Density-matrix bounds for HBeGeH₃ as its Ge–H bonds stretch, (6e, 6o)

The model geometry is C3v, with these bond lengths in Å: Be–Ge 2.21; Be–H1 1.35; Ge–H2, Ge–H3, Ge–H4 1.54. Angles: Ge–Be–H1 180°, H2–Ge–Be 113°. From there Ge–H2, Ge–H3 and Ge–H4 are set to r = 1.3, 1.54, 1.8, 2.2, 2.6, 3.1 and 3.9 Å, the pieces moving rigidly. At each point H is the Coulomb Hamiltonian of 6 electrons in the 6 natural orbitals of a ¹A′ CASSCF/cc-pVDZ solution, with 17 inner orbitals (13 a′, 4 a″) kept full. This finite model is defined by its integrals in double precision, and its lower bounds say nothing about the continuum.

Orbitals at 1.54 Å (Cs labels; main atomic weights):
1 (a′): σ(Ge–H); H2/H3/H4 1s 47%, Ge 4p 27%
2 (a′): σ(Ge–H2); Ge 4p 43%, H2 1s 37%
3 (a″): σ(Ge–H3, Ge–H4); H3/H4 1s 56%, Ge 4p 43%
4 (a′): σ*(Ge–H); H2/H3/H4 1s 47%, Ge 4s 34%
5 (a′): σ*(Ge–H2); Ge 4p 54%, H2 1s 28%
6 (a″): σ*(Ge–H3, Ge–H4); Ge 4p 54%, H3/H4 1s 42%

E(r) is H's lowest singlet eigenvalue, in millihartree (mEh) from −2092.272 hartree. The correlation energy will mean its depth below the restricted Hartree–Fock solution of H that is reached from Φ, the closed-shell determinant of these orbitals with most weight in that state. How do the lower bounds hold up along this path, and do MP2 or coupled cluster fall below them?

Energy bounds are rounded outwards (lower ones down, upper ones up), and MP2, CCSD and CCSD(T) energies towards E. The bounds' gaps, and the percentages that follow, come from the printed numbers.

⟨H⟩ is linear in the one- and two-electron density matrices (the moments), so its minimum under conditions that every state obeys is a lower bound, here certified in interval arithmetic. The minimizing moments are called the optimum. With annihilators a, occupations n = a†a and their total N, ⟨B†B⟩ ≥ 0 for any linear combination B of monomials aa (D), a†a† (Q) or a†a (G). For aaa (T1) or a†aa (T2), the three-electron terms cancel in ⟨B†B + BB†⟩ ≥ 0. The moments are spin-invariant, and obey the sum rules ⟨X(N − 6)⟩ = ⟨XS_z⟩ = 0 for X = 1 or a†a.

Full CI gives the trial state Ψ (¹A′), which is numerically exact, so the gaps below are the lower bounds' own slack.
r | natural occupations | weight of Φ | correlation energy | E ≤
1.3 Å | 1.99 1.98 1.98 0.01 0.01 0.01 | 0.98 | 35.7 | 48.032
1.54 Å | 1.98 1.97 1.97 0.03 0.02 0.02 | 0.97 | 43.9 | −44.081
1.8 Å | 1.97 1.95 1.95 0.06 0.04 0.04 | 0.94 | 59.7 | −13.585
2.2 Å | 1.91 1.88 1.88 0.15 0.09 0.09 | 0.84 | 98.5 | 96.378
2.6 Å | 1.80 1.72 1.72 0.34 0.21 0.21 | 0.67 | 158 | 188.942
3.1 Å | 1.57 1.45 1.45 0.64 0.45 0.45 | 0.40 | 256 | 249.451
3.9 Å | 1.15 1.15 1.12 0.90 0.84 0.84 | 0.13 | 385 | 271.598

Lower bounds, with each gap as a share of the correlation energy:
r | DQ | DQG | DQG+T1 | DQG+T1+T2
1.3 Å | 8.5 (111%) | 45.05 (8.4%) | 47.882 (0.42%) | 48.025 (0.020%)
1.54 Å | −69.2 (57%) | −46.21 (4.8%) | −44.262 (0.41%) | −44.088 (0.016%)
1.8 Å | −45.7 (54%) | −15.89 (3.9%) | −13.823 (0.40%) | −13.597 (0.020%)
2.2 Å | 25.4 (72%) | 92.96 (3.5%) | 95.796 (0.59%) | 96.330 (0.049%)
2.6 Å | 24.9 (104%) | 183.35 (3.5%) | 187.758 (0.75%) | 188.786 (0.099%)
3.1 Å | −39 (113%) | 242.08 (2.9%) | 247.997 (0.57%) | 249.061 (0.15%)
3.9 Å | −108 (99%) | 269.15 (0.64%) | 271.363 (0.061%) | 271.522 (0.020%)
mean seconds | 0.03 | 0.07 | 0.1 | 0.6

Next is the DQG optimum, uncertified. An eigenvalue is the least value of a condition's mean square over B with coefficients of norm 1 (– if above −10⁻⁵).
r | DQG gap | largest difference from Ψ's occupations | T1 eigenvalue | T2 eigenvalue | gap closed by T1
1.3 Å | 2.982 | 0.0030 | −0.0021 | −0.0035 | 95%
1.54 Å | 2.129 | 0.0032 | −0.0032 | −0.0049 | 91%
1.8 Å | 2.305 | 0.0039 | −0.0060 | −0.0095 | 90%
2.2 Å | 3.418 | 0.0085 | −0.015 | −0.023 | 83%
2.6 Å | 5.592 | 0.022 | −0.035 | −0.059 | 79%
3.1 Å | 7.371 | 0.052 | −0.072 | −0.12 | 80%
3.9 Å | 2.448 | 0.060 | −0.091 | −0.16 | 90%

At 1.54 Å, Ψ has the leading weights |222000⟩ 0.966, |112110⟩ 0.0047, |121101⟩ 0.0047 (digits are occupations of that point's natural orbitals, in order). The DQG optimum violates T1, for example on orbitals 2 [σ(Ge–H2)], 4 [σ*(Ge–H)] and 5 [σ*(Ge–H2)]. Take B₁ = a₄↓a₄↑a₂↑, B₂ = a₅↓a₅↑a₂↑ and B₃ = a₅↑a₄↑a₂↓ (braces are anticommutators).
rounded mean of | Ψ | DQG
{B₁†, B₁} = n₂↑n₄↑n₄↓ + (1−n₂↑)(1−n₄↑)(1−n₄↓) = 1 − n₂↑ − n₄↑ − n₄↓ + n₂↑n₄↑ + n₂↑n₄↓ + n₄↑n₄↓ | 0.0095 | 0.0091
{B₂†, B₂} = n₂↑n₅↑n₅↓ + (1−n₂↑)(1−n₅↑)(1−n₅↓) | 0.0052 | 0.0033
{B₃†, B₃} = n₂↓n₄↑n₅↑ + (1−n₂↓)(1−n₄↑)(1−n₅↑) | 0.0017 | 0.0001
{B₁†, B₂} = [n₂↑ + (1−n₂↑)]a†₄↑a†₄↓a₅↓a₅↑ = a†₄↑a†₄↓a₅↓a₅↑ | 0.0047 | 0.0058
{B₁†, B₃} = [n₄↑ + (1−n₄↑)]a†₂↑a†₄↓a₅↑a₂↓ = a†₂↑a†₄↓a₅↑a₂↓ | 0.0002 | 0.0007
{B₂†, B₃} = −[n₅↑ + (1−n₅↑)]a†₂↑a†₅↓a₄↑a₂↓ = −a†₂↑a†₅↓a₄↑a₂↓ | −0.0002 | −0.0007
For B = B₁ − 2B₂ − 2B₃, the last column gives ⟨B†B + BB†⟩ = 0.0091 + 4×0.0033 + 4×0.0001 − 4×0.0058 − 4×0.0007 − 8×0.0007 = −0.0089, against 0.0159 in Ψ. Alone, this 3×3 block gives E ≥ −46.19, closing 0.9% of the gap.

That optimum also violates T2, for example on orbitals 4 [σ*(Ge–H)], 5 [σ*(Ge–H2)] and 6 [σ*(Ge–H3, Ge–H4)]. Take B₁ = a†₄↓a₆↑a₅↑ and B₂ = a†₅↓a₆↑a₄↑.
rounded mean of | Ψ | DQG
{B₁†, B₁} = (1−n₄↓)n₅↑n₆↑ + n₄↓(1−n₅↑)(1−n₆↑) = n₄↓ − n₄↓n₅↑ − n₄↓n₆↑ + n₅↑n₆↑ | 0.00590 | 0.00653
{B₂†, B₂} = n₄↑(1−n₅↓)n₆↑ + (1−n₄↑)n₅↓(1−n₆↑) | 0.00532 | 0.00438
{B₁†, B₂} = −[n₆↑ + (1−n₆↑)]a†₅↑a†₅↓a₄↓a₄↑ = −a†₅↑a†₅↓a₄↓a₄↑ | −0.00465 | −0.00578
In the last column the cross term's size exceeds the Cauchy–Schwarz limit √(0.00653×0.00438) = 0.00535. For B = B₁ + B₂, ⟨B†B + BB†⟩ = 0.00653 + 0.00438 − 2×0.00578 = −0.00065, against 0.00192 in Ψ. Alone, this 2×2 block gains next to nothing.

At 3.1 Å, where the DQG gap is largest in mEh, Ψ has the leading weights |222000⟩ 0.398, |112110⟩ 0.077, |121101⟩ 0.077. The DQG optimum violates T2, for example on orbitals 3 [σ(Ge–H3, Ge–H4)], 4 [σ*(Ge–H)], 5 [σ*(Ge–H2)] and 6 [σ*(Ge–H3, Ge–H4)]. Take B₁ = a†₃↓a₆↑a₄↑, B₂ = a†₄↓a₆↑a₃↑ and B₃ = a†₅↓a₆↑a₃↑.
rounded mean of | Ψ | DQG
{B₁†, B₁} = (1−n₃↓)n₄↑n₆↑ + n₃↓(1−n₄↑)(1−n₆↑) = n₃↓ − n₃↓n₄↑ − n₃↓n₆↑ + n₄↑n₆↑ | 0.563 | 0.579
{B₂†, B₂} = n₃↑(1−n₄↓)n₆↑ + (1−n₃↑)n₄↓(1−n₆↑) | 0.075 | 0.034
{B₃†, B₃} = n₃↑(1−n₅↓)n₆↑ + (1−n₃↑)n₅↓(1−n₆↑) | 0.062 | 0.018
{B₁†, B₂} = −[n₆↑ + (1−n₆↑)]a†₄↑a†₄↓a₃↓a₃↑ = −a†₄↑a†₄↓a₃↓a₃↑ | 0.141 | 0.136
{B₁†, B₃} = −[n₆↑ + (1−n₆↑)]a†₄↑a†₅↓a₃↓a₃↑ = −a†₄↑a†₅↓a₃↓a₃↑ | 0.078 | 0.075
{B₂†, B₃} = −[n₃↑n₆↑ − (1−n₃↑)(1−n₆↑)]a†₅↓a₄↓ = (1 − n₃↑ − n₆↑)a†₅↓a₄↓ | −0.001 | −0.010
For B = B₁ − 2B₂ − 2B₃, the last column gives ⟨B†B + BB†⟩ = 0.579 + 4×0.034 + 4×0.018 − 4×0.136 − 4×0.075 − 8×0.010 = −0.137, against 0.227 in Ψ. Alone, this 3×3 block gives E ≥ 242.16, closing 1.1% of the gap.

That optimum also violates T1, for example on orbitals 2 [σ(Ge–H2)], 4 [σ*(Ge–H)] and 5 [σ*(Ge–H2)]. Take B₁ = a₅↑a₄↓a₄↑ and B₂ = a₅↑a₂↓a₂↑.
rounded mean of | Ψ | DQG
{B₁†, B₁} = n₄↑n₄↓n₅↑ + (1−n₄↑)(1−n₄↓)(1−n₅↑) = 1 − n₄↑ − n₄↓ − n₅↑ + n₄↑n₄↓ + n₄↑n₅↑ + n₄↓n₅↑ | 0.511 | 0.501
{B₂†, B₂} = n₂↑n₂↓n₅↑ + (1−n₂↑)(1−n₂↓)(1−n₅↑) | 0.064 | 0.015
{B₁†, B₂} = [n₅↑ + (1−n₅↑)]a†₄↑a†₄↓a₂↓a₂↑ = a†₄↑a†₄↓a₂↓a₂↑ | −0.141 | −0.136
In the last column the cross term's size exceeds the Cauchy–Schwarz limit √(0.501×0.015) = 0.087. For B = B₁ + 3B₂, ⟨B†B + BB†⟩ = 0.501 + 9×0.015 − 6×0.136 = −0.180, against 0.241 in Ψ. Alone, this 2×2 block gives E ≥ 242.13, closing 0.7% of the gap.

At 3.9 Å, Ψ has the leading weights |222000⟩ 0.129, |121110⟩ 0.098, |211101⟩ 0.098. The DQG optimum violates T2, for example on orbitals 1 [σ(Ge–H2)], 2 [σ(Ge–H3, Ge–H4)], 3 [σ(Be–Ge, Ge–H)] and 5 [σ*(Ge–H2)]. Take B₁ = a†₁↓a₅↓a₃↑, B₂ = a†₂↓a₅↓a₂↑ and B₃ = a†₃↓a₅↓a₁↑.
rounded mean of | Ψ | DQG
{B₁†, B₁} = (1−n₁↓)n₃↑n₅↓ + n₁↓(1−n₃↑)(1−n₅↓) = n₁↓ − n₁↓n₃↑ − n₁↓n₅↓ + n₃↑n₅↓ | 0.354 | 0.298
{B₂†, B₂} = n₂↑(1−n₂↓)n₅↓ + (1−n₂↑)n₂↓(1−n₅↓) | 0.206 | 0.121
{B₃†, B₃} = n₁↑(1−n₃↓)n₅↓ + (1−n₁↑)n₃↓(1−n₅↓) | 0.050 | 0.018
{B₁†, B₂} = −[n₅↓ + (1−n₅↓)]a†₂↓a†₃↑a₂↑a₁↓ = −a†₂↓a†₃↑a₂↑a₁↓ | −0.011 | −0.058
{B₁†, B₃} = −[n₅↓ + (1−n₅↓)]a†₃↑a†₃↓a₁↓a₁↑ = −a†₃↑a†₃↓a₁↓a₁↑ | −0.021 | −0.074
{B₂†, B₃} = −[n₅↓ + (1−n₅↓)]a†₂↑a†₃↓a₂↓a₁↑ = −a†₂↑a†₃↓a₂↓a₁↑ | −0.011 | −0.058
For B = B₁ + B₂ + 2B₃, the last column gives ⟨B†B + BB†⟩ = 0.298 + 0.121 + 4×0.018 − 2×0.058 − 4×0.074 − 4×0.058 = −0.153, against 0.610 in Ψ. Alone, this 3×3 block, the better of two tried, gives E ≥ 269.21, closing 2.5% of the gap.

MP2, CCSD (iterated from the CISD amplitudes) and CCSD(T) are floating-point values for the same H, on the restricted Hartree–Fock solution that Φ relaxes to. A – means that the method was not run, the reference being too poor, or did not converge.
r | HOMO–LUMO gap (hartree) | MP2 | CCSD | CCSD(T)
1.3 Å | 1.08 | 59.0 | 48.072 | 48.043
1.54 Å | 0.94 | −28.4 | −44.003 | −44.055
1.8 Å | 0.70 | 10.5 | −13.38 | −13.504
2.2 Å | 0.47 | 141.8 | 97.37 | 96.77
2.6 Å | 0.33 | 267.5 | 192.9 | 190.20
3.1 Å | 0.21 | 376.3 | – | –
3.9 Å | 0.11 | 391.9 | – | –
All the values shown lie above the upper bounds, and so above E.

One point's lower bound and another's upper bound enclose E(3.9 Å) − E(1.54 Å), which the trial energies put at 315.679.
conditions | at least | at most | width over that
DQG | 269.15 − (−44.081) = 313.231 | 271.598 − (−46.21) = 317.808 | 1.4%
DQG+T1 | 271.363 − (−44.081) = 315.444 | 271.598 − (−44.262) = 315.86 | 0.13%
DQG+T1+T2 | 271.522 − (−44.081) = 315.603 | 271.598 − (−44.088) = 315.686 | 0.026%
DQG proves that 1.54 Å is the lowest of these points in this orbital space, whereas DQ cannot rule out 1.8 Å or 3.9 Å.